Which excitation classes a density-matrix bound needs: dinitrogen tetroxide (N₂O₄), (6e, 6o)

The model geometry is planar D2h, with these bond lengths in Å: N1–O1, N1–O2, N2–O3, N2–O4 1.18; N1–N2 1.71. Angle: O1–N1–N2 112°. H is the Coulomb Hamiltonian of 6 electrons in the 6 natural orbitals of a ¹Ag CASSCF/cc-pVDZ solution, with 20 inner orbitals (5 ag, 1 b₂g, 4 b₃g, 5 b₁u, 4 b₂u, 1 b₃u) kept full. This finite model is defined by its integrals in double precision, and its lower bounds say nothing about the continuum.

Orbitals (D2h labels; main atomic weights):
1 (ag): σ(N1–N2); N 2p 62%, N 2s 19%
2 (b₁g), 3 (au): nonbonding π; O 2p 99%
4 (b₃u): π*(N–O); O 2p 58%, N 2p 38%
5 (b₂g): π*(N–O, N–N); O 2p 51%, N 2p 45%
6 (b₁u): σ*(N1–N2); N 2p 52%, O 2p 23%

The determinant Φ with occupations |222000⟩ lies at −408.0583 hartree. E is H's lowest singlet eigenvalue, in millihartree (mEh) from there, and −E will be called the correlation energy. If operators are sorted by whether each index is filled or empty in Φ, which classes tighten the lower bound?

Energy bounds are rounded outwards (lower ones down, upper ones up). The gaps and percentages that follow come from the printed numbers.

⟨H⟩ is linear in the one- and two-electron density matrices (the moments), so its minimum under conditions that every state obeys is a lower bound, here certified in interval arithmetic. The minimizing moments are called the optimum. With annihilators a, occupations n = a†a and their total N, ⟨B†B⟩ ≥ 0 for any linear combination B of monomials aa (D), a†a† (Q) or a†a (G). For aaa (T1) or a†aa (T2), the three-electron terms cancel in ⟨B†B + BB†⟩ ≥ 0. The moments are spin-invariant, and obey the sum rules ⟨X(N − 6)⟩ = ⟨XS_z⟩ = 0 for X = 1 or a†a.

Full CI (32 ¹Ag functions) gives a state Ψ with the leading weights |222000⟩ 0.858, |211110⟩ 0.052, |022002⟩ 0.030, |220200⟩ 0.017, |202200⟩ 0.017, |220020⟩ 0.011 and occupations 1.932, 1.888, 1.883, 0.130, 0.100, 0.068. Ψ proves E ≤ −127.4375 and is numerically exact, so a lower bound's gap to that is its own slack. DQG gives E ≥ −128.908 in 0.2 s, a gap of 1.4705 mEh, or 1.2% of the correlation energy.

Write o for an annihilator on the filled orbitals 1, 2 and 3, and v for one on the empty 4, 5 and 6. The column Φ has ⟨B†B⟩, or ⟨B†B + BB†⟩, in Φ for a monomial B on distinct spin orbitals. Moments are uncertified. Barring one class of monomials from the B of DQG gives:
class | monomials | Φ | E ≥ without it | factor on the gap
oo (D) | C(6,2) = 15 | 1 | −130.92 | ×2.37
ov (D) | 6×6 = 36 | 0 | −130.37 | ×1.99
vv (D) | C(6,2) = 15 | 0 | −131.71 | ×2.91
o†o† (Q) | C(6,2) = 15 | 0 | −129.99 | ×1.74
o†v† (Q) | 6×6 = 36 | 0 | −128.920 | ×1.01
v†v† (Q) | C(6,2) = 15 | 1 | −129.98 | ×1.73
o†o (G) | 6×6 = 36 | 0 | −311.6 | ×125
o†v (G) | 6×6 = 36 | 0 | −303.3 | ×120
v†o (G) | 6×6 = 36 | 1 | −162.5 | ×23.8
v†v (G) | 6×6 = 36 | 0 | −312.8 | ×126

Without vv, the optimum violates D, for example on orbitals 1 [σ(N1–N2)], 4 [π*(N–O)] and 6 [σ*(N1–N2)]. Take B₁ = a₁↓a₁↑, B₂ = a₆↓a₆↑ and B₃ = a₄↓a₄↑.
rounded mean of | Ψ | optimum
B₁†B₁ = n₁↑n₁↓ | 0.966 | 0.962
B₂†B₂ = n₆↑n₆↓ | 0.034 | 0.037
B₃†B₃ = n₄↑n₄↓ | 0.038 | 0.036
B₁†B₂ = a†₁↑a†₁↓a₆↓a₆↑ | −0.180 | −0.185
B₁†B₃ = a†₁↑a†₁↓a₄↓a₄↑ | −0.011 | −0.027
B₂†B₃ = a†₆↑a†₆↓a₄↓a₄↑ | 0.002 | −0.044
For B = B₁ + 3B₂ + 2B₃, the last column gives ⟨B†B⟩ = 0.962 + 9×0.037 + 4×0.036 − 6×0.185 − 4×0.027 − 12×0.044 = −0.307, against 0.324 in Ψ.

Without o†o†, the optimum violates Q, for example on orbitals 2, 3 [nonbonding π], 4 [π*(N–O)] and 5 [π*(N–O, N–N)]. Take B₁ = a†₄↑a†₅↓ and B₂ = a†₂↑a†₃↓.
rounded mean of | Ψ | optimum
B₁†B₁ = (1−n₄↑)(1−n₅↓) = 1 − n₄↑ − n₅↓ + n₄↑n₅↓ | 0.915 | 0.910
B₂†B₂ = (1−n₂↑)(1−n₃↓) = 1 − n₂↑ − n₃↓ + n₂↑n₃↓ | 0.030 | 0.004
B₁†B₂ = a₅↓a₄↑a†₂↑a†₃↓ = a†₂↑a†₃↓a₅↓a₄↑ | −0.118 | −0.117
In the last column the cross term's size exceeds the Cauchy–Schwarz limit √(0.910×0.004) = 0.060. For B = B₁ + 6B₂, ⟨B†B⟩ = 0.910 + 36×0.004 − 12×0.117 = −0.350, against 0.579 in Ψ.

Without v†v, the optimum violates G, for example on orbitals 1 [σ(N1–N2)], 4 [π*(N–O)], 5 [π*(N–O, N–N)] and 6 [σ*(N1–N2)]. Take B₁ = a†₆↑a₅↓ and B₂ = a†₁↑a₄↓.
rounded mean of | Ψ | optimum
B₁†B₁ = n₅↓(1−n₆↑) = n₅↓ − n₅↓n₆↑ | 0.048 | 0.183
B₂†B₂ = (1−n₁↑)n₄↓ = n₄↓ − n₁↑n₄↓ | 0.002 | 0.100
B₁†B₂ = a†₅↓a₆↑a†₁↑a₄↓ = a†₁↑a†₅↓a₆↑a₄↓ | −0.001 | −0.310
In the last column the cross term's size exceeds the Cauchy–Schwarz limit √(0.183×0.100) = 0.135. For B = B₁ + B₂, ⟨B†B⟩ = 0.183 + 0.100 − 2×0.310 = −0.337, against 0.048 in Ψ.

Now add one three-index class to DQG. An eigenvalue is the least value of a condition's mean square over B with coefficients of norm 1, here at the DQG optimum (– if above −10⁻⁵).
class | monomials | Φ | eigenvalue | E ≥ | gap closed
ooo (T1) | C(6,3) = 20 | 1 | – | −128.908 | 0%
oov (T1) | C(6,2)×6 = 90 | 0 | −0.0040 | −128.366 | 37%
ovv (T1) | 6×C(6,2) = 90 | 0 | −0.0035 | −128.397 | 35%
vvv (T1) | C(6,3) = 20 | 1 | – | −128.908 | 0%
o†oo (T2) | 6×C(6,2) = 90 | 0 | −0.00053 | −128.899 | 0.6%
o†ov (T2) | 6×6×6 = 216 | 0 | −0.0035 | −128.323 | 40%
o†vv (T2) | 6×C(6,2) = 90 | 1 | – | −128.908 | 0%
v†oo (T2) | 6×C(6,2) = 90 | 1 | – | −128.908 | 0%
v†ov (T2) | 6×6×6 = 216 | 0 | −0.0033 | −128.412 | 34%
v†vv (T2) | 6×C(6,2) = 90 | 0 | −0.00046 | −128.890 | 1.2%

Within o†ov, the DQG optimum violates T2, for example on orbitals 1 [σ(N1–N2)], 3 [nonbonding π] and 6 [σ*(N1–N2)]. For B = a†₃↓a₆↑a₁↑ (braces are anticommutators), {B†, B} = n₁↑(1−n₃↓)n₆↑ + (1−n₁↑)n₃↓(1−n₆↑) = n₃↓ − n₁↑n₃↓ + n₁↑n₆↑ − n₃↓n₆↑ has the rounded mean 0.000 in Ψ, but −0.003 in that optimum. Alone, this inequality gives E ≥ −128.717, closing 13% of the gap.

Two classes in the same B also bring their cross terms. The best six of the 21 pairs within T1 or T2:
pair | their separate shares | E ≥ | gap closed
ooo with ovv | 0% and 35% | −128.078 | 56%
o†vv with v†ov | 0% and 34% | −128.120 | 54%
oov with vvv | 37% and 0% | −128.126 | 53%
o†ov with v†oo | 40% and 0% | −128.202 | 48%
o†ov with v†ov | 40% and 34% | −128.212 | 47%
o†ov with v†vv | 40% and 1.2% | −128.266 | 44%

Across o†vv and v†ov, the DQG optimum violates T2, for example on orbitals 1 [σ(N1–N2)], 4 [π*(N–O)] and 5 [π*(N–O, N–N)]. Take B₁ = a†₁↓a₅↑a₄↑, B₂ = a†₅↓a₄↑a₁↑ and B₃ = a†₄↓a₅↑a₁↑.
rounded mean of | Ψ | DQG
{B₁†, B₁} = (1−n₁↓)n₄↑n₅↑ + n₁↓(1−n₄↑)(1−n₅↑) = n₁↓ − n₁↓n₄↑ − n₁↓n₅↑ + n₄↑n₅↑ | 0.85812 | 0.86206
{B₂†, B₂} = n₁↑n₄↑(1−n₅↓) + (1−n₁↑)(1−n₄↑)n₅↓ | 0.03482 | 0.03492
{B₃†, B₃} = n₁↑(1−n₄↓)n₅↑ + (1−n₁↑)n₄↓(1−n₅↑) | 0.02069 | 0.01831
{B₁†, B₂} = [n₄↑ + (1−n₄↑)]a†₅↑a†₅↓a₁↓a₁↑ = a†₅↑a†₅↓a₁↓a₁↑ | −0.00381 | −0.01030
{B₁†, B₃} = −[n₅↑ + (1−n₅↑)]a†₄↑a†₄↓a₁↓a₁↑ = −a†₄↑a†₄↓a₁↓a₁↑ | 0.01080 | 0.03229
{B₂†, B₃} = −[n₁↑ + (1−n₁↑)]a†₄↑a†₄↓a₅↓a₅↑ = −a†₄↑a†₄↓a₅↓a₅↑ | −0.02660 | −0.02538
For B = B₁ − 15B₂ − 21B₃, the last column gives ⟨B†B + BB†⟩ = 0.86206 + 225×0.03492 + 441×0.01831 + 30×0.01030 − 42×0.03229 − 630×0.02538 = −0.24281, against 0.71961 in Ψ. Alone, this 3×3 block gives E ≥ −128.892, closing 1.1% of the gap.

Across oov and vvv, the DQG optimum violates T1, for example on orbitals 1 [σ(N1–N2)], 4 [π*(N–O)] and 6 [σ*(N1–N2)]. Take B₁ = a₆↑a₄↓a₄↑ and B₂ = a₆↑a₁↓a₁↑.
rounded mean of | Ψ | DQG
{B₁†, B₁} = n₄↑n₄↓n₆↑ + (1−n₄↑)(1−n₄↓)(1−n₆↑) = 1 − n₄↑ − n₄↓ − n₆↑ + n₄↑n₄↓ + n₄↑n₆↑ + n₄↓n₆↑ | 0.8786 | 0.8737
{B₂†, B₂} = n₁↑n₁↓n₆↑ + (1−n₁↑)(1−n₁↓)(1−n₆↑) | 0.0001 | 0.0007
{B₁†, B₂} = [n₆↑ + (1−n₆↑)]a†₄↑a†₄↓a₁↓a₁↑ = a†₄↑a†₄↓a₁↓a₁↑ | −0.0108 | −0.0323
For B = B₁ + 20B₂, the last column gives ⟨B†B + BB†⟩ = 0.8737 + 400×0.0007 − 40×0.0323 = −0.1383, against 0.4866 in Ψ. Alone, this 2×2 block gives E ≥ −128.860, closing 3.3% of the gap.

From the best pair, classes are added according to the eigenvalue that they expose at the last optimum.
added | eigenvalue | spin-adapted operators | E ≥ | gap over −E | DQG gap closed | seconds
ooo, ovv | −0.0035 | 45 | −128.078 | 0.50% | 56% | 0.2
oov | −0.00027 | 81 | −128.050 | 0.48% | 58% | 0.2
vvv | −0.00019 | 90 | −128.025 | 0.46% | 60% | 0.2
v†ov | −0.00007 | 171 | −128.017 | 0.45% | 61% | 0.3
o†oo, o†vv | −0.00081 | 243 | −127.863 | 0.33% | 71% | 0.4
o†ov | −0.00050 | 324 | −127.658 | 0.17% | 85% | 0.5
v†oo | −0.00026 | 360 | −127.5421 | 0.082% | 93% | 0.6
v†vv | −0.00007 | 396 | −127.4956 | 0.046% | 96% | 0.6

With 11% of the operators, ooo and ovv bring 59% of what all of T1 and T2 bring.